A lower bound on the ⁴P energy of Kr³³⁺, starting from three moments of the distance between electrons

In Kr³³⁺, N = 3 electrons move around a fixed nucleus of charge Z = 36. In atomic units their nonrelativistic Hamiltonian is H = Σ h_i + Σ 1/r_ij, with h = −½∇² − Z/r and the second sum over the 3 pairs. We bound E, the lowest energy with total spin S = 3/2, orbital angular momentum L = 1 and even parity, in the continuum and not just in a basis set. H conserves those and the z components of S and L, so we fix them all. States and levels of H always mean those of this sector. Working is shown rounded, but the final bounds have been verified in interval arithmetic from the exact integrals. Bounds on E are rounded outwards, and the windows between them come from the printed numbers. Some other working uses unrounded values, so its last digits may not match, and a number printed as zero may only be small.

Shells and pairs
The levels of h are −Z²/2n², which is −648 for the K shell (1s) and −162 for the L shell (2s and 2p). Call everything orthogonal to them external, or X. There h ≥ −Z²/18 = −72.00. All the spins are parallel, so the K shell holds at most one electron. The lowest occupation of the shells is KL², with a one-electron energy of −(3/4)Z² = −972. Its only ⁴P term comes from the configuration 1s 2p².

The mean of any function of r₁₂ in a pair state is a combination of the direct and exchange radial integrals F^k and G^k of its k-th Legendre component. For Z = 1 these are:
integral | r₁₂ | 1/r₁₂ | 1/r₁₂²
F⁰(1s,2s) | 1007/162 | 17/81 | 0.09007
G⁰(1s,2s) | −896/19683 | 16/729 | 512/10935
F⁰(1s,2p) | 2549/486 | 59/243 | 0.08833
G¹(1s,2p) | −896/2187 | 112/2187 | 256/3645
F⁰(2p,2p) | 1815/256 | 93/512 | 11/210
F²(2p,2p) | −165/256 | 45/512 | 2/21

They scale as 1/Z, Z and Z². Here are the pair states at Z = 36, with the mean number of pairs that the ⁴P term has in each.
pair | number | integrals | ⟨r₁₂⟩ | ⟨1/r₁₂⟩ | ⟨1/r₁₂²⟩
1s2s ³S | 0 | F⁰ − G⁰ | 0.1739 | 6.765 | 56.05
1s2p ³P° | 2 | F⁰ − (1/3)G¹ | 0.1495 | 8.126 | 84.13
2p² ³P | 1 | F⁰ − (1/5)F² | 0.2005 | 5.906 | 43.20

The upper bound
Summed over the pairs, the repulsion is 2·8.126 + 5.906 = 22.16, so the hydrogenic state has the energy −949.84. With Z − q in place of Z in its orbitals, it has −(3/4)(Z² − q²) + 0.6155(Z − q). That is least at q = 0.410, and gives E ≤ −949.96. Hydrogenic orbitals with the separate charges 35.9 for 1s and 34.9 for 2p give E ≤ −950.12.

A first lower bound
Bazley's inequality says that 1/r₁₂ ≥ Π(Π r₁₂ Π)⁻¹Π for any projector Π on pair states. For each pair we may choose Π according to where the other electrons are, since that commutes with everything that acts on the pair. Take Π to project on the KL or LL pair states, whichever makes the number of K electrons 1, and Π = 0 if neither does. The resulting Hamiltonian conserves the occupation of the shells. With one K electron, each pair within the K and L shells keeps a repulsion of 1/⟨r₁₂⟩. All other pairs keep nothing.

In KL² the repulsion kept is 2·6.690 + 4.987 = 18.37, which gives an energy of −953.63. Each other occupation that occurs in the sector has a floor under its energy.
occupation | one-electron energy ≥ | lowest term | repulsion kept | floor
KLX | −882.00 | 1s 2s ³S | 5.75 | −876.25
KX² | −792.00 | – | 0 | −792.00
L³ | −486.00 | – | 0 | −486.00
L²X | −396.00 | – | 0 | −396.00
LX² | −306.00 | – | 0 | −306.00
The only remaining occupation that symmetry doesn't rule out is X³, with a floor of −216.00.
Every floor is higher, so E ≥ −953.64.

Spending the spare energy
The other occupations have energy to spare, and we can trade it for more repulsion in the lowest one. Write V = 1/r₁₂, W = Π(Π r₁₂ Π)⁻¹Π and Q = 1 − Π. Bazley's inequality loses Δ = ΠVΠ − W. For any operator Y, expanding (1 − r₁₂Y)†V(1 − r₁₂Y) ≥ 0 gives V ≥ Y + Y† − Y†r₁₂Y. With Y = (1 − τ)W + τVΠ, that is V ≥ ΠVΠ − (1 − τ)²Δ + τ(QVΠ + ΠVQ). The last term takes the pair out of Π, and we remove it by completing a square with any κ > 0:
V ≥ ΠVΠ − (1 − τ)²Δ − τ²σ²/κ − κQ, where σ² = ΠV²Π − (ΠVΠ)².
The best τ is Δκ/(Δκ + σ²), which recovers τΔ. In return, a pair that is outside Π now attracts with strength κ. We use this only where the other electrons' shells are those of KL² less a pair in Π, with its own κ and τ for KL and LL pairs, and keep Bazley's inequality elsewhere.

For example, 1s2p ³P° has Δ = 8.126 − 1/0.1495 = 1.44 and σ² = 84.13 − 8.126² = 18.1. For small κ a class of pairs recovers about κΔ²/σ². Q can be divided as well. Let a pair with both electrons external pay κ′ in place of κ. If σ′² is the share of σ² that comes from such states, then σ²/κ becomes (σ² − σ′²)/κ + σ′²/κ′. Finding σ′² takes further exact integrals, beyond the three moments. Summed over the pairs:
pairs | Δ | σ² | σ′² | Δ²/σ²
KL | 2.87 | 36.2 | 11.4 | 0.23
LL | 0.919 | 8.32 | 4.68 | 0.10

Each other occupation pays for every pair whose removal leaves the same shells as removing a pair from KL². Its spare energy, the height of its floor above −953.63, has to cover both that payment and the gain in the bound.
occupation | spare energy | payment
KLX | 77.38 | κ_KL + κ_LL
KX² | 161.6 | κ′_LL
L³ | 467.6 | 3κ_KL
L²X | 557.6 | 2κ_KL
LX² | 647.6 | κ′_KL

The occupation with the least to spare for each payment is KLX. A unit of its spare energy buys at first 0.23 from KL pairs or 0.10 from LL pairs, if κ′ = κ. We optimize the prices in several forms, to two digits, and note which occupation has the least left over.
form | κ_KL | κ_LL | κ′_KL | κ′_LL | least left over | gain
all equal | 37 | 37 | 37 | 37 | KLX | 2.88
only KL pairs | 74 | 0 | 74 | 0 | KLX | 2.46
only LL pairs | 0 | 76 | 0 | 76 | KLX | 0.82
κ′ = κ in each class | 52 | 22 | 52 | 22 | KLX | 2.96
all free | 54 | 20 | 640 | 150 | KLX | 3.21

The proof
KL pairs: σ²/κ is 24.8/54 + 11.4/640 = 0.478, so take τ = 0.86 ≈ 2.87/(2.87 + 0.478). The loss is 0.14²·2.87 + 0.86²·0.478 = 0.410.
LL pairs: σ²/κ is 3.64/20 + 4.68/150 = 0.213, so take τ = 0.81 ≈ 0.919/(0.919 + 0.213). The loss is 0.19²·0.919 + 0.81²·0.213 = 0.173.
So KL² keeps a repulsion of 22.16 − 0.58 = 21.58, for an energy of −950.42. After paying, the lowest other floors are −876.25 − 54 − 20 = −950.25 for KLX, −306.00 − 640 = −946.00 for LX² and −792.00 − 150 = −942.00 for KX².

Result
−950.43 ≤ E ≤ −950.12. The window of 0.31 is 1.4% of the hydrogenic state's repulsion, where Bazley's inequality alone left 3.52. For comparison, we try the hydrogenic states of two other terms, each at its best q. Only 1s 2s 2p ⁴P° comes out below our window. It has a repulsion of 0.5465Z, so with q = 0.364 its energy is at most −952.42. That proves that the lowest ⁴P state lies at least 1.99 above the lowest ⁴P° state.